Classical Heisenberg spins on the simple cubic lattice, with J₁, J₂, J₄ and J₆

The infinite simple cubic lattice consists of the integer points (x, y, z), with metric R² = x² + y² + z². Each site has a classical unit vector S in three dimensions, and H = Σ J Sᵢ·Sⱼ, counting each pair once, with couplings labelled by symmetry class.

class | R² | example | pairs per site
1 | 1 | (0,0,0) to (1,0,0) | 3
2 | 2 | (0,0,0) to (1,1,0) | 6
4 | 4 | (0,0,0) to (2,0,0) | 3
6 | 6 | (0,0,0) to (2,1,1) | 12

Bound the ground-state energy per site, E₀, for (J₁, J₂, J₄, J₆) = (−5, −2, 1, −1), (5, 4, 5, 5), (10, −8, 5, 3) and (−3, 3, 3, −1).

Decimal bounds are rounded outwards (lower ones down, upper ones up). The field that saturates the spins is rounded up, and gaps come from the printed bounds.

The Luttinger–Tisza method relaxes |S| = 1 on every site to ⟨|S|²⟩ = 1 on average. The energy is then a quadratic form in Fourier modes, so E₀ ≥ min λ(k), where λ is Λ = ½ Σ J e^(ik·r), summed over the separations r. Here k·r = ux + vy + wz.
Λ = J₁(cos u + cos v + cos w) + 2J₂(cos u cos v + cos u cos w + cos v cos w) + J₄(cos 2u + cos 2v + cos 2w) + 4J₆(cos 2u cos v cos w + cos u cos 2v cos w + cos u cos v cos 2w)

Symmetric points of the zone give:
k₁ = (0°, 0°, 0°): 3J₁ + 6J₂ + 3J₄ + 12J₆
k₂ = (180°, 0°, 0°): J₁ − 2J₂ + 3J₄ − 4J₆
k₃ = (180°, 180°, 0°): 3J₄ − J₁ − 2J₂ − 4J₆
k₄ = (180°, 180°, 180°): 6J₂ + 3J₄ + 12J₆ − 3J₁

For (−5, −2, 1, −1), in terms of each class's mean C = ⟨Sᵢ·Sⱼ⟩, the energy per site is E = −15C₁ − 12C₂ + 3C₄ − 12C₆ ≥ −42. A squared sum of the spins a, b, c, … of a cluster is never negative, and averaging it over the cluster's symmetry images constrains these means. Brackets give the classes of its pairs. Elaborate squares can do better than simple ones, but are listed only where they match the best bound from λ.
On the triangle a (0,0,0), b (2,0,0), c (1,2,1) [ab in class 4; ac, bc in 6], ⟨|a + b − 2c|²⟩ = 6 + 2C₄ − 8C₆, so L₁ = 3 + C₄ − 4C₆ ≥ 0. So E + 36 = 3L₁ + 15(1 − C₁) + 12(1 − C₂) ≥ 0.
In floating point, λ = −36, 6, 16, −6 at the symmetric points. The least found is −36, at k₁.
Collinear spins at azimuth k·r on the site at r, with k = (0°, 0°, 0°), all at polar angle 90° (as whenever none is given), have C = (1, 1, 1, 1) and E = −36. So E₀ = −36. Relative to the size of the upper bound, the gaps were 17% (bonds) and 0 (squares).

For (5, 4, 5, 5), E = 15C₁ + 24C₂ + 15C₄ + 60C₆ ≥ −114.
On the centred square a (0,−1,0), b (−1,0,0), c (0,0,0), d (1,0,0), e (0,1,0) [ac, bc, cd, ce in 1; ab, ad, be, de in 2; ae, bd in 4], ⟨|a + b + 2c + d + e|²⟩ = 8 + 16C₁ + 8C₂ + 4C₄, so L₂ = 2 + 4C₁ + 2C₂ + C₄ ≥ 0.
On the square a (0,0,0), b (1,0,0), c (0,1,0), d (1,1,0) [ab, ac, bd, cd in 1; ad, bc in 2], ⟨|a + b + c + d|²⟩ = 4 + 8C₁ + 4C₂, so L₃ = 1 + 2C₁ + C₂ ≥ 0.
On a (0,1,0), b (2,1,0), c (1,2,0), d (0,0,1), e (2,0,1), f (1,2,2) [ac, ad, bc, be in 2; ab, cf, de in 4; ae, af, bd, bf, cd, ce, df, ef in 6], ⟨|a + b + c + d + e + f|²⟩ = 6 + 8C₂ + 6C₄ + 16C₆, so L₄ = 3 + 4C₂ + 3C₄ + 8C₆ ≥ 0.
On a (0,1,0), b (2,1,0), c (0,0,1), d (2,0,1), e (1,2,2) [ac, bd in 2; ab, cd in 4; ad, ae, bc, be, ce, de in 6], ⟨|a + b + c + d + 2e|²⟩ = 8 + 4C₂ + 4C₄ + 20C₆, so L₅ = 2 + C₂ + C₄ + 5C₆ ≥ 0. So E + 249/8 = (3/8)L₂ + (27/4)L₃ + (15/8)L₄ + 9L₅ ≥ 0.
Here λ = 114, −8, −18, 84 at the symmetric points. A numerical search suggests the line k = (180°, 180°, q). Along it, with t = cos q, λ = 50t² − 51t − 17, which is least at t = 51/100, where it is −6001/200. The least found is −30.0050, at k = (180°, 180°, 59.3°). A grid of N steps along each reciprocal period misses at most B(2π/N)²/8, where B sums bounds on Λ's second derivatives in those phases. With B = 483, the grids N = 8, 64, 8192 (refined only where needed, in interval arithmetic) have the least λ = −28.0624, −29.9305, −30.0050, and so prove E₀ ≥ −65.4, −30.52, −30.0051, in 0.1 s.
Coplanar spins with k = (180°, 180°, 59.3°) have C = (−0.4964857, −0.0070286, 0.5071027, −0.4999259) and E ≤ −30.0049. So −30.0051 ≤ E₀ ≤ −30.0049. The gaps were 280% (bonds), 3.7% (squares) and 0.00067% (Luttinger–Tisza, all from the grid and rounding). The lower bound used only ⟨|S|²⟩ = 1, so it holds for every mode. The uniform mode has eigenvalue 114, so at magnetization M, E ≥ −30.0051 + 144.0051M², and a field h ≥ 288.02, which adds −hM, saturates the spins.

For (10, −8, 5, 3), E = 30C₁ − 48C₂ + 15C₄ + 36C₆ ≥ −129.
On a (2,0,−1), b (0,−1,0), c (1,0,0), d (0,1,0), e (2,0,1) [ac, bc, cd, ce in 2; ae, bd in 4; ab, ad, be, de in 6], ⟨|a + b − 2c + d + e|²⟩ = 8 − 16C₂ + 4C₄ + 8C₆, so L₆ = 2 − 4C₂ + C₄ + 2C₆ ≥ 0.
On the sites of L₆, L₇ = ⟨|a + b − c + d + e|²⟩ = 5 − 8C₂ + 4C₄ + 8C₆ ≥ 0.
On the centred triangle a (0,1,−1), b (−1,−1,0), c (0,0,0), d (1,0,1) [ac, bc, cd in 2; ab, ad, bd in 6], ⟨|a + b − c + d|²⟩ = 4 − 6C₂ + 6C₆, so L₈ = 2 − 3C₂ + 3C₆ ≥ 0. So E + 383/8 = 15L₃ + (27/2)L₆ + (3/8)L₇ + 2L₈ ≥ 0.
Here λ = 33, 29, 9, −27 at the symmetric points. A numerical search suggests the line k = (180°, 180°, q). Along it, with t = cos q, λ = 34t² + 18t − 43, which is least at t = −9/34, where it is −1543/34. The least found is −45.3824, at k = (180°, 180°, 105.3°). With B = 402, the grids N = 8, 64, 8192 have the least λ = −45.2132, −45.3601, −45.38235, and so prove E₀ ≥ −76.3, −45.85, −45.3824, in 0.7 s.
Coplanar spins with k = (180°, 180°, 105.3°) have C = (−0.75462, 0.50925, 0.37975, −0.11100) and E ≤ −45.3823. So −45.3824 ≤ E₀ ≤ −45.3823. The gaps were 184% (bonds), 5.5% (squares) and 0.00022% (Luttinger–Tisza, all from the grid and rounding).

For (−3, 3, 3, −1), E = −9C₁ + 18C₂ + 9C₄ − 12C₆ ≥ −48.
On a (0,−1,0), b (−1,0,0), c (0,0,0), d (1,0,0), e (0,1,0), f (0,0,1) [ac, bc, cd, ce, cf in 1; ab, ad, af, be, bf, de, df, ef in 2; ae, bd in 4], ⟨|a + b − c + d + e + f|²⟩ = 6 − 10C₁ + 16C₂ + 4C₄, so L₉ = 3 − 5C₁ + 8C₂ + 2C₄ ≥ 0.
On the regular octahedron a (0,0,−1), b (0,−1,0), c (−1,0,0), d (1,0,0), e (0,1,0), f (0,0,1) [ab, ac, ad, ae, bc, bd, bf, ce, cf, de, df, ef in 2; af, be, cd in 4], ⟨|a + b + c + d + e + f|²⟩ = 6 + 24C₂ + 6C₄, so L₁₀ = 1 + 4C₂ + C₄ ≥ 0.
On the tetrahedron a (2,0,−1), b (0,−1,0), c (0,1,0), d (2,0,1) [ad, bc in 4; ab, ac, bd, cd in 6], ⟨|a − b − c + d|²⟩ = 4 + 4C₄ − 8C₆, so L₁₁ = 1 + C₄ − 2C₆ ≥ 0.
On a (1,0,−1), b (1,−1,0), c (0,0,0), d (2,0,0), e (0,1,1), f (2,1,1) [ab, ac, ad, bc, bd, ce, df in 2; cd, ef in 4; ae, af, be, bf, cf, de in 6], ⟨|a + b + c + d − e − f|²⟩ = 6 + 6C₂ + 4C₄ − 12C₆, so L₁₂ = 3 + 3C₂ + 2C₄ − 6C₆ ≥ 0. So E + 408/35 = (9/5)L₉ + (9/35)L₁₀ + (24/7)L₁₁ + (6/7)L₁₂ ≥ 0.
Here λ = 6, 4, 10, 24 at the symmetric points. A numerical search suggests the line k = (q, q, q). Along it, with t = cos q, λ = −24t⁴ + 48t² − 9t − 9, which is least at t = 0.0946. The least found is −9.4238, at k = (84.6°, 84.6°, 84.6°). With B = 153, the grids N = 8, 64, 8192 have the least λ = −9, −9.4232, −9.42376, and so prove E₀ ≥ −20.8, −9.61, −9.4238, in 0.6 s.
Coplanar spins with k = (84.6°, 84.6°, 84.6°) have C = (0.09411, 0.00886, −0.98229, −0.00870) and E ≤ −9.4237. So −9.4238 ≤ E₀ ≤ −9.4237. The gaps were 409% (bonds), 24% (squares) and 0.0011% (Luttinger–Tisza, all from the grid and rounding).